Bounds from closed walks for the Falicov–Kimball model on a chain with hexagons and four sites per cell at n = 1

Spin-½ electrons move on an infinite one-dimensional lattice with sites A, B, C and D in each cell. Each cell's bonds, with the far end's cell offset in brackets, are of four types:
  α: A–C, B–A(1)
  β: A–D
  γ: B–C
  δ: D–D(1)
Coordination numbers are 3 for A and D, and 2 for B and C.

  H = −Σ_bonds t↑ T↑_ij + Σ_sites U d_i,

with T↑_ij = c†_i↑ c_j↑ + h.c., n_i = n_i↑ + n_i↓ and d_i = n_i↑ n_i↓. Here t↑ = 1 and U = 12. There is n = 1 electron per site, with any magnetization, and e is the ground-state energy per site. What do closed walks prove about e and ⟨d⟩?

Bounds are rounded outwards (lower ones down, upper ones up).

The Langer–Mattis bound. The lattice is bipartite, so averaging over particle–hole conjugation makes every ⟨n_iσ⟩ = ½. Then b_iσ = (2n_i,−σ − 1)c_iσ has {b, b†} = 1 and ⟨{c, b†}⟩ = 0, so c and b obey Pauli's principle as two orbitals would. Since d = (c†b + b†c)/4 + n_σ/2, H is quadratic in them apart from U/4 per site, and a level ε of the spin-up hopping matrix gives the block [[ε, 3], [3, 0]] for spin up, which takes all of U. Filling the negative levels gives
  e ≥ 3 − avg √(0.25ε² + 9),
where avg is the mean over that matrix's spectrum. Freezing the down spins on either sublattice, with equal probability, puts the up spins in a staggered potential ±6, so
  e ≤ 3 − avg √(0.25ε² + 9). The two expressions agree, so this is the exact energy.

At wave number k the levels solve ε⁴ + (2 cos k)ε³ − 4ε² − (4 cos k)ε + 3 + 2 cos 2k = 0. Let w count the walks of j steps to each site. Then Σw², averaged over the start, is M_2j = avg ε^2j.
  From A, by j:
    1: 1 on B(−1), C, D. Σw² = 3.
    2: 3 on A; 1 on C(−1), D(−1), B, D(1). Σw² = 13.
    3: 5 on D; 4 on B(−1), C; 2 on A(−1), A(1); 1 on D(−2), D(2). Σw² = 67.
    4: 13 on A; 8 on D(−1), D(1); 6 on C(−1), B; 2 on B(−2), C(1); 1 on D(−3), A(−2), A(2), D(3). Σw² = 381.
    5: 29 on D; 19 on B(−1), C; 16 on A(−1), A(1); 10 on D(−2), D(2); 3 on C(−2), B(1); 1 on D(−4), A(−3), B(−3), C(2), A(3), D(4). Σw² = 2299.
    6: 67 on A; 55 on D(−1), D(1); 35 on C(−1), B; 19 on B(−2), C(1); 14 on A(−2), A(2); 12 on D(−3), D(3); 2 on C(−3), B(2); 1 on D(−5), A(−4), B(−4), C(3), A(4), D(5). Σw² = 14405.
  From B (and likewise C), by j:
    1: 1 on C, A(1). Σw² = 2.
    2: 2 on B; 1 on A, C(1), D(1). Σw² = 7.
    3: 4 on A(1); 3 on C; 2 on D; 1 on B(−1), B(1), D(2). Σw² = 32.
    4: 7 on B, D(1); 6 on A; 5 on C(1); 2 on D(−1), A(2); 1 on C(−1), D(3). Σw² = 169.
    5: 19 on A(1); 15 on D; 13 on C; 10 on D(2); 7 on B(−1), B(1); 3 on A(−1); 2 on D(−2), C(2); 1 on A(3), D(4). Σw² = 972.
    6: 44 on D(1); 35 on A; 32 on B; 26 on C(1); 20 on D(−1); 19 on A(2); 12 on D(3); 10 on C(−1); 3 on B(−2), B(2); 2 on D(−3), A(−2); 1 on C(3), A(4), D(5). Σw² = 5895.
  From D, by j:
    1: 1 on D(−1), A, D(1). Σw² = 3.
    2: 3 on D; 1 on D(−2), A(−1), B(−1), C, A(1), D(2). Σw² = 15.
    3: 5 on D(−1), A, D(1); 2 on C(−1), B; 1 on D(−3), A(−2), B(−2), C(1), A(2), D(3). Σw² = 89.
    4: 15 on D; 8 on A(−1), A(1); 7 on D(−2), B(−1), C, D(2); 2 on C(−2), B(1); 1 on D(−4), A(−3), B(−3), C(2), A(3), D(4). Σw² = 563.
    5: 30 on D(−1), D(1); 29 on A; 15 on C(−1), B; 10 on A(−2), B(−2), C(1), A(2); 9 on D(−3), D(3); 2 on C(−3), B(2); 1 on D(−5), A(−4), B(−4), C(3), A(4), D(5). Σw² = 3667.
Carried on to j = 6, this gives M_2 = (3 + 2 × 2 + 3)/4 = 2.5, M_4 = (13 + 2 × 7 + 15)/4 = 10.5, M_6 = (67 + 2 × 32 + 89)/4 = 55, M_8 = (381 + 2 × 169 + 563)/4 = 320.5, M_10 = 1977.5 and M_12 = 12618.

In x = ε², the square root has negative even derivatives and positive odd ones. So Gauss's quadrature overestimates its mean, and Radau's, with an extra node at x = 0, underestimates it.
  One Gauss node, at M_2: e ≥ 3 − √(0.25 × 2.5 + 9) ≥ −0.1025.
  One Radau node, at M_4/M_2 = 4.2 with weight M_2²/M_4 = 25/42: 3 − (17/42) × 3 − (25/42)√(0.25 × 4.2 + 9) gives e ≤ −0.1012.
More nodes are zeros of the orthogonal polynomials P_(j+1) = εP_j − a_j P_(j−1), with a_j = 2.5, 1.7, 218/85, 2680/1853, 60435/29212, 92105/63516. Each sum is of weight × square root, and its bound is certified from unrounded values.
  Gauss, to M_6: 17x² − 115x + 109 = 0 at 1.13991 and 5.62480; 0.69674 × 3.04713 + 0.30326 × 3.22586 ≈ 3.10133, so e ≥ −0.1014.
  Radau, to M_8: 109x² − 895x + 1361 = 0 at 2.01531 and 6.19570; 0.19692 × 3.00000 + 0.59221 × 3.08283 + 0.21087 × 3.24791 ≈ 3.10133, so e ≤ −0.1013.
  Gauss, to M_10: 268x³ − 2755x² + 7097x − 3555 = 0 at 0.65843, 3.07964 and 6.54179; 0.46282 × 3.02731 + 0.38094 × 3.12569 + 0.15624 × 3.26120 ≈ 3.10133, so e ≥ −0.1014.
  Radau, to M_12: 237x³ − 2780x² + 9098x − 7435 = 0 at 1.23279, 3.79936 and 6.69781; 0.11365 × 3.00000 + 0.48568 × 3.05093 + 0.26992 × 3.15434 + 0.13075 × 3.26718 ≈ 3.10133, so e ≤ −0.1013.
Walks of 16, 24 or 32 steps give −0.10133 ≤ e ≤ −0.10132, in <0.1 s.

Anderson's bound instead spreads one cell of H − μN over equivalent terms of an operator h on the sites B0 C0 D0 A1 C1 D1 (I) and B0 D0 A1 C1 D1 D2 (II), numbered from 1, and takes its lowest level over all particle numbers. Sites are named by position, so B1 is site B of cell 1. The best weights, at μ = 6, round to
  h on I = −1.35 T↑_14 − 0.36 T↑_45 − 0.36 T↑_46 − T↑_12 + 8.6 d_4 + 23.96 d_1 + 0.02 d_2 + 0.02 d_5 − 4.3 n_4 − 11.98 n_1 − 0.01 n_2 − 0.01 n_5.
  h on II = −0.29(T↑_13 + T↑_34)/2 − 0.64 T↑_35 − (T↑_25 + T↑_56)/2 + 3.4 d_3 + 12 d_5 − 1.7 n_3 − 6 n_5.
With 0, 1, 2, … electrons the lowest levels are about 0.00, −12.29, −16.47, −16.542, −16.551, −16.551, −16.551, −16.551, −16.551, −16.542, −16.47, −12.29, 0.00 on I; 0.00, −6.17, −7.834, −7.858, −7.858, −7.858, −7.858, −7.858, −7.858, −7.858, −7.834, −6.17, 0.00 on II. The proved minima give e ≥ [−16.55132 − 7.85802 + 6 × 4]/4 ≥ −0.10234. A separate certificate, not shown, has less rounded coefficients, and its own minima over all particle numbers give −0.10232.
Below, U varies, and the best bounds' gap is relative to |upper bound|.
U | Langer–Mattis | cluster | upper bound | gap
3 | −0.31595 | −0.33710 | −0.31594 | last digit
6 | −0.18915 | −0.19493 | −0.18914 | last digit
12 | −0.10133 | −0.10232 | −0.10132 | last digit
24 | −0.05172 | −0.05185 | −0.05171 | last digit
48 | −0.02600 | −0.02602 | −0.02599 | last digit
The cluster is better in no row.

Thus, at U = 12, −0.10133 ≤ e ≤ −0.10132. The lower bound comes from walks of 32 steps, by a separate certificate that is not shown. Since e is concave in U with slope ⟨d⟩, the chord to U = 24 gives ⟨d⟩ ≥ (−0.05172 + 0.10132)/12 ≥ 0.004, and that to U = 6 gives ⟨d⟩ ≤ (−0.10132 + 0.18915)/6 ≤ 0.015. Uncertified, the exact formula's slope is 0.008, and a matrix-product state with about the energy of the upper bound has 0.008.